Coupled CH₃ tops in isopropyl isocyanate

In isopropyl isocyanate (SMILES CC(C)N=C=O), with the dihedral H–C–N–C near 0°, top 1 is a CH₃ on C and top 2 a CH₃ on C. Let φᵢ be top i's angle from the potential's minimum, right-handed about the bond that points out to it. With pᵢ = −i∂/∂φᵢ, yᵢ = 1 − cos 3φᵢ and sᵢ = sin 3φᵢ, the model on the torus is, in cm⁻¹,

H = 5.37p₁² + 5.36p₂² + 0.05p₁p₂ + 644y₁ + 678y₂ + 93y₁y₂ − 109s₁s₂.

The potential was fitted to MP2/def2-TZVP energies of relaxed structures (rms error 20 cm⁻¹), and the kinetic terms come from the moments of inertia; the rounded numbers define H. Each pᵢ is conserved modulo 3. Let E(σ₁,σ₂) be the lowest level with pᵢ ≡ σᵢ, and bound E(0,0), E(1,0), E(0,1), E(1,1) and E(1,−1) well enough to order them. All claims are about this model, not about experiment.

Bounds, including derived ones and the separated tops' levels, are rounded outwards (lower ones down, upper ones up), unless marked ≈. The percentage comes from the printed numbers.

First separate the tops, using 0.05p₁p₂ ≥ −0.025(p₁² + p₂²), 93y₁y₂ ≥ 0 and −109s₁s₂ ≥ −54.5(s₁² + s₂²). Then H ≥ h₁ + h₂, with h₁ = 5.345p₁² + 644y₁ − 54.5s₁² and h₂ = 5.335p₂² + 678y₂ − 54.5s₂². Plane waves with a bounded tail give their two lowest levels from below: h₁ has 112.032 and 332.762 for σ = 0, and 112.032 and 332.761 for σ = ±1; h₂ has 115.383 and 342.671 for σ = 0, and 115.383 and 342.671 for σ = ±1. The sum of the two tops' lowest levels bounds a sector's lowest level. The smaller sum with one top excited, β, bounds its next level.

sector | separable bound | β
(0,0) | 227.415 | 448.145
(1,0) | 227.415 | 448.144
(0,1) | 227.415 | 448.145
(1,1) | 227.415 | 448.144
(1,−1) | 227.415 | 448.144

Against the upper bound E(0,0) ≤ 246.584934 found below, this is 19.2 too low (7.8% of E(0,0), in 400 ms), whereas the product state closest to the last Ritz vector below gives E(0,0) ≤ 247.29, 0.71 higher. Switching on one coupling at a time (uncertified), 0.05p₁p₂ moves the level by −0.00065 and leaves a slack of 0.56; 93y₁y₂ moves the level by 0.84 and leaves a slack of 0.84; −109s₁s₂ moves the level by −0.67 and leaves a slack of 18.

In waves with pᵢ = σᵢ + 3kᵢ, the diagonal is the kinetic energy plus 1415, and the elements for a step in (p₁, p₂) are −368.5 for ±(3, 0), −385.5 for ±(0, 3), 50.5 for ±(3, 3) and −4 for ±(3, −3). Keep |kᵢ| ≤ M. The Ritz vector's mean and variance, evaluated exactly, go into Temple's inequality with β. In the table it first beats the separable bound at M = 3, where it is 249.82 − 3675.8/(448.145 − 249.82) ≈ 231.3 for E(0,0). Differences between sectors are taken before the levels' bounds are rounded.

M | E(0,0) | E(1,0) − E(0,0) | E(0,1) − E(0,0) | E(1,1) − E(1,−1) | time
1 | [−16647, 442] | [−50282, 17093] | [−51070, 17093] | no bound | 10 ms
2 | [134, 279] | [−148, 146] | [−148, 146] | [−157, 157] | 20 ms
3 | [231, 250] | [−20, 20] | [−21, 20] | [−23, 23] | 40 ms
4 | [245.3, 246.8] | [−1.7, 1.5] | [−1.8, 1.5] | [−2.1, 2.1] | 60 ms
5 | [246.531, 246.591] | [−0.08, 0.07] | [−0.08, 0.07] | [−0.10, 0.10] | 90 ms
6 | [246.5836, 246.5851] | [−0.0019, 0.0014] | [−0.0021, 0.0015] | [−0.0027, 0.0027] | 100 ms
7 | [246.584916, 246.584935] | [−2.5×10⁻⁵, 2.2×10⁻⁵] | [−3.1×10⁻⁵, 2.1×10⁻⁵] | [−4.3×10⁻⁵, 4.3×10⁻⁵] | 200 ms
8 | [246.584933, 246.584934] | [2.27×10⁻⁶, 2.70×10⁻⁶] | [1.18×10⁻⁶, 1.68×10⁻⁶] | [−4.3×10⁻⁷, 4.3×10⁻⁷] | 200 ms
9 | [246.584933, 246.584934] | [2.5258×10⁻⁶, 2.5284×10⁻⁶] | [1.5018×10⁻⁶, 1.5050×10⁻⁶] | [−2.8×10⁻⁹, 2.8×10⁻⁹] | 400 ms
10 | [246.584933, 246.584934] | [2.5274×10⁻⁶, 2.5275×10⁻⁶] | [1.5039×10⁻⁶, 1.5040×10⁻⁶] | [−1.3×10⁻¹¹, 1.3×10⁻¹¹] | 400 ms
11 | [246.584933, 246.584934] | [2.5274×10⁻⁶, 2.5275×10⁻⁶] | [1.5039×10⁻⁶, 1.5040×10⁻⁶] | [−4.9×10⁻¹⁴, 3.0×10⁻¹⁴] | 500 ms
12 | [246.584933, 246.584934] | [2.5274×10⁻⁶, 2.5275×10⁻⁶] | [1.5039×10⁻⁶, 1.5040×10⁻⁶] | [−9.60×10⁻¹⁵, −9.41×10⁻¹⁵] | 800 ms
13 | [246.584933, 246.584934] | [2.5274×10⁻⁶, 2.5275×10⁻⁶] | [1.5039×10⁻⁶, 1.5040×10⁻⁶] | [−9.5030×10⁻¹⁵, −9.5026×10⁻¹⁵] | 900 ms

The sign of E(1,0) − E(0,0) is fixed at M = 8, the sign of E(0,1) − E(0,0) is fixed at M = 8 and the sign of E(1,1) − E(1,−1) is fixed at M = 12. The last row's bounds also put E(1,0) − E(0,1) in [1.0234×10⁻⁶, 1.0235×10⁻⁶] and E(1,1) − E(1,0) in [1.5039×10⁻⁶, 1.5040×10⁻⁶], so the order in isopropyl isocyanate is E(0,0) < E(0,1) < E(1,0) < E(1,1) < E(1,−1). The splitting E(1,0) − E(0,0) is 75.769 to 75.773 kHz. For independent tops the splittings would add; here the mean of E(1,±1) departs from that by an amount in [4.14×10⁻¹⁴, 4.15×10⁻¹⁴]. Alone, and uncertified, 0.05p₁p₂ would make E(1,1) − E(1,−1) equal to 5.9×10⁻¹⁵, and −109s₁s₂ to 1.6×10⁻¹⁵.

Gaps and ratios use the printed bounds unless stated. Intermediate decimals and uncertified values are each rounded from full precision. The conclusions use the row M = 13.